Closed-form bounds for an acyclic C₁₃H₁₅ radical in the Hubbard model

The molecule is C₁₃H₁₅, with the SMILES [CH2]C(=C)C(C=CC=C)=C(C=C)C=C. Its 13 carbons, numbered in that order, have one π orbital each, and the 12 bonds are 1–2–3, 4–5–6–7–8, 9–10–11, 12–13, 2–4, 4–9 and 9–12. The Hamiltonian is H = −t Σ hᵢⱼ + U Σ nᵢ↑nᵢ↓, where hᵢⱼ = Σσ (c†ᵢσ cⱼσ + h.c.) hops along a bond. Here t = 1 and U = 1, so energies are in units of t.

We bracket E₀, the lowest energy of this finite lattice model with 13 π electrons, from the bond graph and its spectrum. Working figures are rounded, while bounds come from interval arithmetic.

Bounds are rounded outwards (lower ones down, upper ones up), and working figures to the nearest. Gaps and percentages come from the printed bounds, and a percentage after “at least” is rounded down.

The graph is bipartite, with the seven atoms 1, 3, 4, 6, 8, 10 and 12 on one sublattice and six on the other, so by Lieb's theorem the ground state has spin 1/2. Its adjacency matrix A has one zero eigenvalue, and the others are ±x, where y = x² solves y⁶ − 12y⁵ + 52y⁴ − 102y³ + 91y² − 32y + 2 = 0. So x = 2.240, 1.660, 1.540, 1, 0.881 and 0.280. Dropping the repulsion gives E₀ ≥ −2Σx ≥ −15.203.

Langer and Mattis's bound splits H − 3.25 by spin, into two copies of Tσ + 0.25Σsᵢ(nᵢσ − ½), where Tσ is one spin's hopping and sᵢ = 2nᵢ,−σ − 1 = ±1 is conserved. With s the diagonal matrix of those signs, each is at least −½tr√(A² + 0.0625 − 0.25(As + sA)). Changing sign on one sublattice reverses only the last term, so by concavity it can be dropped:
E₀ ≥ 3.25 − tr√(A² + 0.0625) ≈ 3.25 − 2(2.254 + 1.679 + 1.560 + 1.031 + 0.916 + 0.375) − 0.25 = −12.630, and the certified bound is E₀ ≥ −12.631.

Counting closed walks avoids the eigenvalues. From tr A² = 24, Jensen's inequality gives E₀ ≥ 3.25 − 13√(24/13 + 0.0625) ≥ −14.711. The graph has 12 bonds, 14 two-bond paths, 16 three-bond paths and three three-armed stars, so tr A⁴ = 2×12 + 4×14 = 80 and tr A⁶ = 2×12 + 12×14 + 6×16 + 12×3 = 324. The Gauss rule with these moments of y = x² has nodes at the roots of 116y² − 573y + 344, 0.6994 and 4.2403, with weights 8.7897 and 4.2103. It can only overestimate √(y + 0.0625), whose fourth derivative is negative, so E₀ ≥ −13.156, which recovers 75% of the 2.080 that Jensen lost.

For upper bounds, let the two spins fill the negative levels of −A with opposite staggered potentials ±Δ. At Δ = 0.1, with ω = √(x² + Δ²), each eigenvalue ±x contributes −x²/ω to the hopping energy and Δ/ω to the total staggered moment.

x | eigenvalues | ω | x²/ω | Δ/ω
2.240 | 2 | 2.242 | 2.238 | 0.045
1.660 | 2 | 1.663 | 1.657 | 0.060
1.540 | 2 | 1.543 | 1.537 | 0.065
1.000 | 2 | 1.005 | 0.995 | 0.100
0.881 | 2 | 0.887 | 0.875 | 0.113
0.280 | 2 | 0.297 | 0.264 | 0.337
0.000 | 1 | 0.100 | 0.000 | 1.000

The hopping energy is −15.132, and the moment per atom is m = 0.1877. Each atom's double occupancy is (1 − mᵢ²)/4, and uneven moments only lower the total, so this spin-density wave's repulsion is at most 3.25(1 − m²) ≈ 3.135, and E₀ ≤ −11.996. A self-consistent unrestricted determinant reaches −12.096, with |n↑ − n↓| = 0.57 (1, 3), 0.10 (2), 0.05 (9, 11, 13), 0.04 (4), 0.03 (6, 8), 0.02 (5, 10, 12) and 0.01 (7) on the atoms in brackets.

A product of singlets puts the two-electron ground state on 2–3, 4–9, 5–6, 7–8, 10–11 and 12–13 (0.5 − √4.25 = −1.5616 each), and leaves one electron on atom 1. The other six bonds average to zero, so E₀ ≤ −9.369.

With the unrestricted determinant, −12.631 ≤ E₀ ≤ −12.096, a gap of 4.4% of that state's binding energy from separate atoms. A matrix-product state of bond dimension 200 reaches −12.355, so at least 48% of that gap is on the upper side. Redoing the closed-form constructions at other U gives:

U | E₀ ≥ | ≤ spin-density wave | ≤ product of singlets | gap to the best of these
0.5 | −13.816 | −13.588 | −10.593 | 1.7%
2 | −10.705 | −9.081 | −7.416 | 18%
4 | −8.026 | −5.513 | −4.970 | 46%
8 | −5.135 | −2.932 | −2.832 | 75%
16 | −2.861 | −1.491 | −1.477 | 92%